Weighted clusters for the spin-1/2 Heisenberg model on the martini lattice with the short diagonals of its nonagons, J = (1, 1, 1, 1)

Spins 1/2 sit on the infinite martini lattice with the short diagonals of its nonagons. Its 2D cell has four sites (A, B1 to B3), and B1(0,1) is B1 shifted by (0,1) cells. Each cell's 15 bonds form four symmetry classes:
class 1, J₁ = 1: B1–B2, B1–B3, B2–B3 (making triangles)
class 2, J₂ = 1: A–B1(0,1), A–B2(1,0), A–B3 (making three-arm stars)
class 3, J₃ = 1: B1–B2(1,−1), B1–B3(0,−1), B2–B3(−1,0) (short diagonals, making triangles)
class 4, J₄ = 1: A–B1, A–B1(1,0), A–B2, A–B2(0,1), A–B3(1,0), A–B3(0,1) (short diagonals, making a connected net)
H = Σ J Sᵢ·Sⱼ counts each bond once, with ħ = 1. Bound the ground-state energy per site, e.

Bounds are rounded outwards (lower ones down, upper ones up), and a tiny safety margin can shift even round values. Gaps and percentages come from the printed numbers.

Let c₁, c₂, c₃, c₄ be the means of ⟨S·S⟩ over each class. Then e = 0.75 c₁ + 0.75 c₂ + 0.75 c₃ + 1.5 c₄. Adding angular momenta shows 6c₄ ≥ −2 on a six-arm star (A, B1, B2, B1(1,0), B2(0,1), B3(1,0), B3(0,1)), 2c₂ + c₃ ≥ −3/4 on a triangle (A, B3, B1(0,1)), 3c₃ ≥ −3/4 on a triangle (B1, B3(0,−1), B2(1,−1)) and 3c₁ + 2c₂ + 4c₄ ≥ −7/4 on a triangular bipyramid (B1, B2, B3, A, A(−1,0)). Multiplying by 1/12, 0.125, 5/24 and 0.25 and summing gives e ≥ −0.8542.

Any state bounds e from above. These repeat a unit along the given cell vectors, perhaps with commuting or disjoint gates on top, so that interval arithmetic can evaluate them on the infinite lattice.
optimized unit | repeated by | e ≤
24 unentangled spins | (3,−6) (1,0) | −0.3639
24 spins with 90 commuting gates exp(−iθSᶻSᶻ), one a bond, in local axes | (3,−6) (1,0) | −0.5077
one 16-site cluster | (2,−2) (1,1) | −0.4880
one 16-site cluster joined by three 4-site gates | (2,0) (0,2) | −0.5170

For Anderson's cluster bound, spread one cell's total couplings, 3 for c₁, 3 for c₂, 3 for c₃ and 6 for c₄, over the matching terms in a cluster, to make an operator W. Averaged over its symmetry copies, ⟨W⟩ = 4e in the ground state, so e ≥ λ/4 for its lowest eigenvalue λ. The weights can be tuned, and other terms added with weights that cancel over equivalent places, since neither changes that average. These are five of 46 clusters tried with tuned weights, each the best trade-off of bound and simplicity in its size range, except V, picked as a weaker contrast:
I, A with five of its nine neighbours: A, B1(0,1), B3, B2(1,0), B2(0,1), B3(0,1)
II, A with seven of its nine neighbours: A, B1(0,1), B3, B2(1,0), B1, B1(1,0), B2, B3(1,0)
III, A with its nine neighbours: A, B3, B1(0,1), B2(1,0), B1, B2, B1(1,0), B2(0,1), B3(1,0), B3(0,1)
IV, a triangle with ten of its eleven neighbours: A, B1, B3, B2, B2(1,0), B1(0,1), A(0,−1), A(−1,0), B1(1,0), B3(1,0), B2(0,1), B3(0,1), B2(1,−1)
V, a tetrahedron with eight of its twelve neighbours and one further site: A, B3, B1(0,1), B2(1,0), B1, B1(1,0), B2, B3(1,0), A(0,−1), A(1,−1), B1(1,−1), A(1,0), A(−1,0)

The table has certified lower bounds on e, with the number of free weights in brackets. The gap is from a row's best bound to the best trial state's energy, relative to that energy's magnitude, 0.5170.
cluster | sites | bonds by class | equal weights | tuned weights | added pair terms | added four-site terms | gap | seconds
I | 6 | 3+3+3+2 | −1.0626 | −0.8259 (3) | none free | −0.8229 (4) | 59% | 0.1
II | 8 | 6+3+3+4 | −0.7963 | −0.7148 (5) | −0.7141 (7) | −0.6966 (27) | 35% | 0.3
III | 10 | 9+3+3+6 | −0.6675 | −0.6554 (1) | none free | none free | 27% | 0.2
IV | 13 | 9+6+4+10 | −0.8152 | −0.6491 (25) | −0.6396 (60) | not run | 24% | 13
V | 13 | 6+7+3+14 | −0.7641 | −0.6762 (12) | −0.6636 (25) | not run | 28% | 2
On IV, tuned weights close 56% of the gap from −0.8152 and added pair terms 3.2%. The 10 sites of III beat the 13 of V by 0.0082.

Number the sites of III from 1 to 10. Each row's terms share its weight evenly.
for | terms | equal weight | mean in a ground state of that W | tuned weight
c₁ | 2–5, 2–6, 3–8, 3–10, 4–7, 4–9 | 2 | −0.220 | 1.897
c₁ | 5–6, 7–9, 8–10 | 1 | 0.250 | 1.103
c₂ | 1–2, 1–3, 1–4 | 3 | 0.022 | 3
c₃ | 2–3, 2–4, 3–4 | 3 | −0.243 | 3
c₄ | 1–5, 1–6, 1–7, 1–8, 1–9, 1–10 | 6 | −0.303 | 6
Equal weights let c₁ be −0.220 on 2–5 but 0.250 on the equivalent 5–6. Tuning gives these two terms the weights 0.32 and 0.37, and both means become −0.049 in a mixture of the tuned W's lowest states. For total Sᶻ = 0, 1, 2, 3, 4, W's lowest levels are −2.6216, −2.6216, −2.6216, −2.5958, −1.2500, and no other sector goes below the least of them. With these rounded weights, interval Cholesky factorization proves W ≥ −2.6216, so e ≥ −0.6554.

The best lower bound is the table's entry for IV with added pair terms, whose certificate isn't printed. So −0.6396 ≤ e ≤ −0.5170, which is 0.1531 to 0.2757 below the unentangled state's −0.3639. Diagonalizing 20 sites with periods (2,−3) (1,1) gives an uncertified −0.5683.
uncertified mean | optimum of cluster IV | best trial state | difference × coefficient in e
c₁ | −0.0674 | −0.1384 | −0.0533
c₂ | −0.0971 | −0.1070 | −0.0074
c₃ | −0.2328 | −0.1774 | 0.0416
c₄ | −0.2276 | −0.1333 | 0.1415
The last column adds up to 0.1224, which differs from cluster IV's gap of 0.1226 owing to rounding.

Retuning cluster IV, without added terms, at other values of J₂ gives these bounds, beside its uncertified means:
J₂ | e ≥ | c₁ | c₂ | c₃ | c₄
0.25 | −0.6223 | −0.14 | 0.02 | −0.24 | −0.23
0.5 | −0.6233 | −0.10 | −0.03 | −0.24 | −0.24
0.75 | −0.6327 | −0.08 | −0.07 | −0.24 | −0.24
1.25 | −0.6712 | −0.05 | −0.13 | −0.23 | −0.23
1.5 | −0.6977 | −0.04 | −0.15 | −0.22 | −0.22
2 | −0.7614 | −0.05 | −0.19 | −0.21 | −0.19
Used as a trial state at another J₂, the original ground state has energy e + (0.75 c₂)(J₂ − 1), which can't be below that row's bound. Since e ≤ −0.5170, J₂ = 2 gives c₂ ≥ (−0.7614 + 0.5170)/0.75 ≥ −0.326 and J₂ = 0.25 gives c₂ ≤ (−0.6223 + 0.5170)/(−0.5625) ≤ 0.188.